Ground-state energy of a 6:1 mixture of point ions with Z = 1 and 5 in 2 dimensions

Classical point ions of the species P and Q, with charges Z = 1 and 5, fill a plane in the proportions 6:1. The pair energy is Z_i Z_j/r. A rigid background of charge density −1 neutralizes them, so a formula unit takes the area 11. Bound E₀, the infimum of the energy per formula unit P₆Q over all periodic arrangements, with any cell.

Bounds are rounded outwards (lower ones down, upper ones up). Gaps and other differences come from the printed bounds.

Write 1/r = ∫ exp(−τr²) dτ/√(πτ). Each Gaussian is nonnegative and so is its transform, so it contributes at least the larger of 0 and ½[11π/τ − 31], from the mean density and ΣZ² = 31, before the background removes the first term. They cross at τ = (11/31)π. Integrating gives Onsager's smearing bound, E₀ ≥ −2 × 31 × √(11/31) ≥ −36.94.

Neutral crystals can coexist as thick slabs, and their energies add. The table gives Ewald energies per particle. It has the pure crystals and the best compounds tried (overall or for this composition), whose free parameters are tuned within a range.
formula | structure type | if unmixed | change | value, at most
P | triangular | – | – | −1.96051
Q | triangular | – | – | −21.91923
PQ | checkerboard | −11.93987 | −0.059 | −11.99865
PQ₂ | double rows (b/a = 3.73) | −15.26632 | −0.040 | −15.30637
P₂Q | double rows (b/a = 2.52) | −8.61342 | −0.063 | −8.67634
P₂Q | centred honeycomb | −8.61342 | −0.045 | −8.65804
P₄Q | squares in squares | −5.95225 | −0.047 | −5.99921
P₆Q | triangles in triangles | −4.81176 | −0.019 | −4.83033
The lowest combination with the right composition is 2 P + P₄Q, with E ≤ −33.917. Here P₄Q is p4mm with a = 3.000, Q at (0, 0), P at (0.238, 1/2).

More generally, replace each pair energy by a smooth h_ij(r) that is no larger. If the matrix of Fourier transforms ĥ_ij(k) is positive semidefinite, the sum of h over all pairs and self-pairs is a sum of squares over k, so keeping k = 0 alone gives E₀ ≥ [Σ n_i n_j ∫(h_ij − v_ij)/11 − Σ n_i h_ii(0)]/2, where n = 6, 1 and v_ij is the true pair energy. A semidefinite program takes h_ij as a Gaussian-smoothed pair energy plus a polynomial in r² times a Gaussian, and interval arithmetic verifies it. Its dual is the relaxed optimum, a set of neighbour shells (uncertified, and counted only above 0.02 neighbours) that no crystal need have. The table has the nearest shell of each kind of pair. Gaps are relative to the size of the upper bound.
method | P around P | Q around P | Q around Q | lower bound | gap | seconds (per Gaussian width)
Gaussians | – | – | – | −36.94 | 8.9% | –
degree 3 | 4.28 at 1.15 | 2.31 at 1.83 | – | −34.148 | 0.68% | 0.8
degree 7 | 3.89 at 1.13 | 1.62 at 1.71 | – | −34.037 | 0.35% | 0.95
degree 15 | 3.9 at 1.13 | 1.56 at 1.70 | 3.91 at 3.43 | −34.031 | 0.34% | 1.9
degree 25 | 3.91 at 1.13 | 1.56 at 1.70 | 3.72 at 3.39 | −34.030 | 0.33% | 5.2
So −34.030 ≤ E₀ ≤ −33.917. For comparison, P has 6 P around P at 1.07; P₄Q has 2 P around P at 1.11, 2 Q around P at 1.66 and 4 Q around Q at 3.00.

Do the species mix? For one species with Z = 1 at density 1, the same method proves an energy ε of at least −1.9605158 per particle. By scaling, a fully separated state, whatever its crystals, has E ≥ Σ n Z^(3/2) ε ≥ −33.683, and the pure crystals above give E ≤ −33.682. The combination above is lower, so mixing saves between 0.234 and 0.348 per formula unit.